Ising network of six spins with a mode that stretches one bond and shortens another

With Pauli matrices X, Y, Z, and no cut-off on the quanta, whose energy is the unit,
H = h + a†a + gV(a + a†), g = 0.8,
h = 0.25(X₁ + X₂ + X₃ + X₄ + X₅ + X₆) − 0.25(Z₁Z₂ + Z₁Z₄ + Z₂Z₃ + Z₂Z₄ + Z₂Z₅ + Z₃Z₄ + Z₃Z₆ + Z₄Z₅ + Z₅Z₆),
V = Z₂Z₅ − Z₃Z₄.
Enclose the lowest energy E.

Bounds are rounded outwards (lower ones down, upper ones up). Gaps come from the printed numbers.

h has the lowest level −2.526. With |A|² = A†A, dropping |a + gV|² leaves h − 0.64V² ≥ −3.822, where
V² = 2 − 2Z₂Z₃Z₄Z₅.
The bound ignores the commutators
C = [h, V] = −0.5i(Y₂Z₅ + Z₂Y₅ − Y₃Z₄ − Z₃Y₄),
D = [V, C] = −X₂ − X₃ − X₄ − X₅,
C†C = 1 + 0.5(X₂X₅ + X₃X₄) − 0.5(Y₂Y₃Z₄Z₅ + Y₂Z₃Y₄Z₅ + Z₂Y₃Z₄Y₅ + Z₂Z₃Y₄Y₅).

Eigenstates have ⟨[H, Va]⟩ = ⟨(C − V)a − gV²⟩ = 0. Adding cg times this and its adjoint turns the square into |a + g(1 − c)V − gcC|², and leaves h − g²[(1 + c²)V² − c(1 − c)D + c²C†C]. Its lowest level, a lower bound on E for any c, is at least −3.793 at c = 0.03, −3.779 at 0.05, −3.761 at 0.1, −3.767 at 0.15 and −3.793 at 0.2 (near the best of eleven values tried, 20 ms in all). For c = 0.1 the operator is
h − 0.6464V² + 0.0576D − 0.0064C†C = −1.2992 + 0.25(X₁ + X₆) + 0.1924(X₂ + X₃ + X₄ + X₅) − 0.25(Z₁Z₂ + Z₁Z₄ + Z₂Z₃ + Z₂Z₄ + Z₂Z₅ + Z₃Z₄ + Z₃Z₆ + Z₄Z₅ + Z₅Z₆) − 0.0032(X₂X₅ + X₃X₄) + 0.0032(Y₂Y₃Z₄Z₅ + Y₂Z₃Y₄Z₅ + Z₂Y₃Z₄Y₅ + Z₂Z₃Y₄Y₅) + 1.2928Z₂Z₃Z₄Z₅.

The adiabatic bound works with the coordinate q = (a + a†)/2 instead. The zero-point energy of an oscillator of frequency κ gives a†a ≥ (1 − κ²)q² − (1 − κ)/2, and what is left can be minimized at each q. The lowest level of h + 1.6qV is concave in q, so it lies above its chords, and its slope is at most 3.2 in size. At q = 0, ±0.25, …, ±2 it is at least −2.527, −2.573, −2.89, −3.576, −4.341, −5.123, −5.912, −6.704, −7.498. With κ = 0.1 the worst piece is −1.16 − 3.168q + 0.99q² − 0.45, at q ≈ 1.600, so E ≥ −4.145. A finer and wider grid gives −4.144 at κ = 0.1, and a coherent state at q = 1.5625 gives E ≤ −3.667.

Ritz gives −2.697 with 1 quantum, −3.008 with 2, −3.476 with 4 and −3.6710 with 8. From below, E ≥ x if every 64×64 pivot Fₙ = h + n − x − (n + 1)g²VFₙ₊₁⁻¹V is positive, where a completed square shows Fₙ ≥ n/2 for large n. With that and Ritz at 24 quanta, E is in [−3.6763393, −3.6763392] (0.1 s). Relative to the shift from h's level (≈ 1.15) the gaps are 13% (square), 7.4% (commutator) and 41% (adiabatic).

uncertified means | h | V² | D | C†C
lowest level at c = 0 | −1.51 | 3.61 | 1.74 | 0.50
at c = 0.1 | −1.40 | 3.77 | 1.28 | 0.41
Ritz state, with ⟨a†a⟩ ≈ 2.5 | −1.18 | 3.93 | 0.49 | 1.13

As g varies, with the lower bounds on the left:
g | square | commutator (c) | adiabatic (κ) | E | coherent state
0.2 | −2.544 | −2.537 (0.25) | −2.562 (0.93) | [−2.533, −2.532] | −2.526
0.4 | −2.619 | −2.584 (0.25) | −2.677 (0.7) | [−2.559, −2.558] | −2.526
0.6 | −2.933 | −2.840 (0.2) | −3.049 (0.2) | [−2.720, −2.719] | −2.593
0.8 | −3.822 | −3.761 (0.1) | −4.144 (0.1) | [−3.677, −3.676] | −3.667
1.2 | −6.900 | −6.875 (0.05) | −7.330 (0.05) | [−6.842, −6.841] | −6.840
1.6 | −11.343 | −11.330 (0.03) | −11.812 (0) | [−11.312, −11.311] | −11.308